The critical coupling of a finite-range well in three dimensions

(a) A particle in three dimensions has H = p² − λv, with ħ = 1, v = 2 − r⁴ for r < 1 and v = 0 beyond. Enclose the coupling λ₁ above which it has a negative level.
(b) Enclose the coupling λ₁ above which it has a negative level with angular momentum ℓ = 1. The rest is as in (a).

Bounds are rounded outwards (lower ones down, upper ones up), and β is rounded up. Gaps and percentages come from the rounded numbers as printed.

(a) The lowest state f is radial. Here ∇²f = f″ + 2f′/r, with weight r². At zero energy f ∝ 1/r outside, so f′(1) = −f(1). Let G invert f ↦ −∇²f; here Grⁿ = (n + 3 − rⁿ⁺²)/((n + 2)(n + 3)). Then 1/λ₁ is the top eigenvalue of the positive Birman–Schwinger operator K = Gv. The trace of K is (Gv)(0) = 1 − 1/6 = 5/6, so λ₁ ≥ 6/5 = 1.2.

For f > 0 and g = Kf, −∇²g = vf, so Barta's inequality and the Rayleigh quotient of g give inf f/g ≤ λ₁ ≤ ∫vfg/∫vg². Integrals use ∫rⁿ = 1/(n + 3) with the weight.

With f = 1, vf = 2 − r⁴ and g = (1/42)h, where h = 35 − 14r² + r⁶.
  (35 − 14r² + r⁶)(f/g − 6/5) = 84r²/5 − 6r⁶/5 = r²(1 − r²)(6/5 + 6r²/5) + 78r²/5 ≥ 0
  ∫vfh = 70/3 − 28/5 − 5 + 16/9 − 1/13 = 8444/585
  ∫vh² = 2450/3 − 392 − 119 + 1120/9 − 252/11 − 70/13 + 2 − 1/19 = 9873260/24453
So λ₁ ≥ 6/5 = 1.2 and λ₁ ≤ 42·(8444/585)/(9873260/24453) < 1.5015.

By the trace, K's other eigenvalues are at most 5/6 − 12341575/18530358 ≤ 0.17 = β. This f has ∫vf² = 2/3 − 1/7 = 11/21, and Temple's inequality for K gives λ₁ ≥ (∫vfg − β∫vf²)/(∫vg² − β∫vfg) = (4222/12285 − 0.17·(11/21))/(2468315/10783773 − 0.17·(4222/12285)) > 1.4936.

So 1.4936 ≤ λ₁ ≤ 1.5015, a gap of 0.53% of λ₁ itself. Numerically (uncertified) λ₁ ≈ 1.49889. On the same scale the lower bounds 1.2000, 1.2000 and 1.4936 miss it by 20%, 20% and 0.35%, and the upper by 0.17%.

(b) Writing ψ = rYf(r), with Y a spherical harmonic, makes f a radial function in 5 dimensions, with ∇²f = f″ + 4f′/r and weight r⁴. At zero energy f ∝ 1/r³ outside, so f′(1) = −3f(1). Let G invert f ↦ −∇²f; here Grⁿ = ((n + 5)/3 − rⁿ⁺²)/((n + 2)(n + 5)). The trace of K is (Gv)(0) = 1/3 − 1/18 = 5/18, so λ₁ ≥ 18/5 = 3.6.

Integrals use ∫rⁿ = 1/(n + 5) with the weight.

With f = 1, vf = 2 − r⁴ and g = (1/270)h, where h = 75 − 54r² + 5r⁶.
  (75 − 54r² + 5r⁶)(f/g − 18/5) = 972r²/5 − 18r⁶ = r²(1 − r²)(18 + 18r²) + 882r²/5 ≥ 0
  ∫vfh = 30 − 108/7 − 25/3 + 64/11 − 1/3 = 2708/231
  ∫vh² = 2250 − 16200/7 + 23 + 9600/11 − 3996/13 − 50 + 590/17 − 25/21 = 25912076/51051
So λ₁ ≥ 18/5 = 3.6 and λ₁ ≤ 270·(2708/231)/(25912076/51051) < 6.24.

By the trace, K's other eigenvalues are at most 5/18 − 6478019/40396590 ≤ 0.12 = β. This f has ∫vf² = 2/5 − 1/9 = 13/45, and Temple's inequality for K gives λ₁ ≥ (∫vfg − β∫vf²)/(∫vg² − β∫vfg) = (1354/31185 − 0.12·(13/45))/(6478019/930404475 − 0.12·(1354/31185)) > 4.99.

So 4.99 ≤ λ₁ ≤ 6.24, a gap of 20% of λ₁ itself. Numerically (uncertified) λ₁ ≈ 6.121. On the same scale the lower bounds 3.60, 3.60 and 4.99 miss it by 41%, 41% and 18%, and the upper by 1.9%.